The best shape of cluster for the infinite-U Hubbard model on the maple-leaf lattice at n = 2/3

Spin-½ electrons move on an infinite two-dimensional lattice with sites A, B, C, D, E and F in each cell, and the operators c are projected so that no site is doubly occupied. Each cell's bonds, with the far end's cell offset in brackets, are of three types:
  α: A–B, A–F, B–C, C–D, D–E, E–F
  β: A–D(1,0), B–E(0,1), F–C(1,−1)
  γ: A–E(1,0), B–D(1,0), B–F(0,1), C–E(0,1), A–C(1,−1), F–D(1,−1)
Each site has five bonds.

  H = −Σ_bonds t T_ij,

with T_ij = Σ_σ (c†_iσ c_jσ + h.c.) and n_i = n_i↑ + n_i↓. Here t = 1. There are n = 2/3 electrons per site, or 4 per cell, and e is the ground-state energy per site.

Which of these clusters of seven sites gives the highest lower bound on e? Sites are named by position, so B10 is site B of cell (1,0).
  (a) A01 B01 D02 E02 A10 B10 E11
  (b) A01 E01 F01 A02 C10 C11 D11
  (c) A01 B01 A02 F02 C10 E11 D12
  (d) A00 B00 C00 F00 A01 E01 F01
  (e) A01 B01 C01 F01 E02 C10 E11
  (f) A00 B00 C00 A01 E01 F01 D10
  (g) A00 B00 C00 E01 F01 D10 E10
  (h) A00 B00 C00 E01 F01 C10 D10
  (i) A01 B01 F01 F02 C10 D11 E11

Bounds are rounded outwards (lower ones down, upper ones up). Gaps come from the printed numbers.

Averaging a ground state over the lattice's symmetries keeps its energy and gives equivalent terms equal means. All sites are equivalent. So if a cluster operator h has the same total coefficient, for each type of term, as one cell of H − μ Σ n_i, then 6e − 4μ = ⟨h⟩, which is at least the lowest level λ of h over all sectors of particle number and Sᶻ. Each bound has its own best μ, and a cluster's means refer to a mixture of the lowest states of h with the right density. A cell has six α bonds, three β bonds and six γ bonds, so with the sites numbered as listed, equal weights are:
cluster | bonds | shape | weight of a bond (α, β, γ) | of a site
(a) | α 12 34 56, β 24 67, γ 17 | path | 2, 3/2, 6 | 6/7
(b) | α 13 23 67, β 17 35, γ 15 46 | triangle, four dangling sites | 2, 3/2, 3 | 6/7
(c) | α 12 34, β 37, γ 15 16 24 56 | triangle, four dangling sites | 3, 3, 3/2 | 6/7
(d) | α 12 14 23 57 67, β 26, γ 27 36 | two triangles, three dangling sites | 6/5, 3, 3 | 6/7
(e) | α 12 14 23, β 25 46, γ 16 17 35 67 | three triangles | 2, 3/2, 3/2 | 6/7
(f) | α 12 23 46 56, β 17 25, γ 26 27 35 67 | four triangles, one dangling site | 3/2, 3/2, 3/2 | 6/7
(g) | α 12 23 45 67, β 16 24, γ 17 25 26 34 56 | five triangles | 3/2, 3/2, 6/5 | 6/7
(h) | α 12 23 45 67, β 17 24 56, γ 25 27 34 57 | five triangles | 3/2, 1, 3/2 | 6/7
(i) | α 12 13 67, β 16 35, γ 15 17 24 26 46 57 | five triangles | 2, 3/2, 1 | 6/7

Upper bounds come from trial states. Uncorrelated sites, filled at random, have energy 0. A Fermi sea with one fixed spin direction on each site (a net spin of 0.33 per site) gives e ≤ −0.7228. Separate strips holding 9/10 of the bonds, in matrix-product states of bond dimension 120, give e ≤ −0.8791. A gap is the distance from a lower bound to −0.8791, relative to the energy 0.8791 gained over the uncorrelated sites.

Each bound is at its best μ. N lists the particle numbers in one optimal mixture, with uncertified probabilities.
cluster | equal weights | optimized weights | gap | N | seconds
(a) | −1.6109 | −1.4514 | 65% | 4 (0.33), 5 (0.67) | 0.6
(b) | −1.4874 | −1.3968 | 59% | 4 (0.33), 5 (0.67) | 0.3
(c) | −1.4905 | −1.4116 | 61% | 4 (0.33), 5 (0.67) | 0.2
(d) | −1.4444 | −1.2389 | 41% | 4 (0.33), 5 (0.67) | 0.6
(e) | −1.3361 | −1.2289 | 40% | 4 (0.33), 5 (0.67) | 0.5
(f) | −1.2186 | −1.1202 | 27% | 4 (0.33), 5 (0.67) | 0.4
(g) | −1.1995 | −1.1199 | 27% | 4 (0.33), 5 (0.67) | 0.3
(h) | −1.1803 | −1.1085 | 26% | 4 (0.33), 5 (0.67) | 0.3
(i) | −1.1961 | −1.1194 | 27% | 4 (0.33), 5 (0.67) | 0.4

Cluster (h) is best either way. Here a cluster with more bonds always gives the better optimized bound. Reweighting helps (d) most, by 0.2055.

The weights of (a), at μ = 2.69, round to
  h = −4.51 T_12 − 0.65 T_34 − 0.84 T_56 − 1.31 T_24 − 1.69 T_67 − 6 T_17 − 6.97 n_1 − 2.5 n_2 − 0.33 n_3 − 0.78 n_4 − 0.47 n_5 − n_6 − 4.09 n_7.
With 0, 1, 2, … electrons the lowest levels are about 0.00, −13.05, −16.93, −18.57, −19.471, −19.467, −19.06, −16.14. The proved minimum gives e ≥ [−19.4707 + 2.69 × 4]/6 ≥ −1.4518. A separate certificate, not shown, has less rounded coefficients, and its own minimum over all particle numbers gives −1.4514.

The weights of (i), at μ = 1.68, round to
  h = −2.38 T_12 − 2.23 T_13 − 1.39 T_67 − 2.51 T_16 − 0.49 T_35 − 2.01 T_15 − 2.04 T_17 − 0.18 T_24 − 0.62 T_26 − 0.39 T_46 − 0.76 T_57 − 4.47 n_1 − 0.65 n_2 − 0.46 n_3 − 0.08 n_4 − 0.92 n_5 − 1.79 n_6 − 1.71 n_7.
The levels are about 0.00, −8.65, −12.37, −13.13, −13.435, −13.437, −13.05, −10.08. The proved minimum gives e ≥ [−13.4367 + 1.68 × 4]/6 ≥ −1.1195. A separate certificate with less rounded coefficients gives −1.1194.

For (h), at μ = 1.62, h is the sum over rows of the coefficient times the average of the operators.
operators | equal share | mean at equal shares (uncertified) | optimized coefficient, rounded
T_ij on α bonds, total −6:
  T_12 | 1/4 | 0.41 | −2.02
  T_23 | 1/4 | 0.52 | −1.94
  T_45 | 1/4 | 0.47 | −1.27
  T_67 | 1/4 | 0.53 | −0.77
T_ij on β bonds, total −3:
  T_17 | 1/3 | 0.29 | −0.78
  T_24 | 1/3 | 0.46 | −1.78
  T_56 | 1/3 | 0.45 | −0.44
T_ij on γ bonds, total −6:
  T_25 | 1/4 | 0.48 | −2.07
  T_27 | 1/4 | 0.43 | −2.19
  T_34 | 1/4 | 0.53 | −0.6
  T_57 | 1/4 | 0.56 | −1.14
n_i, total −9.72:
  n_1 | 1/7 | 0.84 | −0.33
  n_2 | 1/7 | 0.55 | −3.93
  n_3 | 1/7 | 0.70 | −0.58
  n_4 | 1/7 | 0.65 | −1.07
  n_5 | 1/7 | 0.58 | −1.89
  n_6 | 1/7 | 0.75 | −0.24
  n_7 | 1/7 | 0.59 | −1.68
The levels are about 0.00, −7.96, −11.81, −12.79, −13.128, −13.132, −12.48, −9.72. The proved minimum gives e ≥ [−13.1320 + 1.62 × 4]/6 ≥ −1.1087. A separate certificate with less rounded coefficients gives −1.1085. Equal weights let ⟨n_1⟩ exceed ⟨n_2⟩ by 0.29, and the optimum brings both to about 0.67.

The gap 0.2294 of (h) splits among the terms of H by the difference of their uncertified means:
term | coefficient per site | mean in the bound | in the best trial state | part of the gap
T_ij on α bonds | −1 | 0.4787 | 0.2477 | 0.2310
T_ij on β bonds | −0.5 | 0.4098 | 0.3224 | 0.0437
T_ij on γ bonds | −1 | 0.4249 | 0.4702 | −0.0453

Two shapes can share H, each adding its own λ. Pairing (h) with (a), (b), (c), (d), (e), (f), (g) or (i) gains nothing at this precision.

Result: −1.1085 ≤ e ≤ −0.8791, a gap of 26%. The lower bound comes from the separate certificate for cluster (h). The best mean-field energy found, −0.7228, is too high by 0.1563 to 0.3857.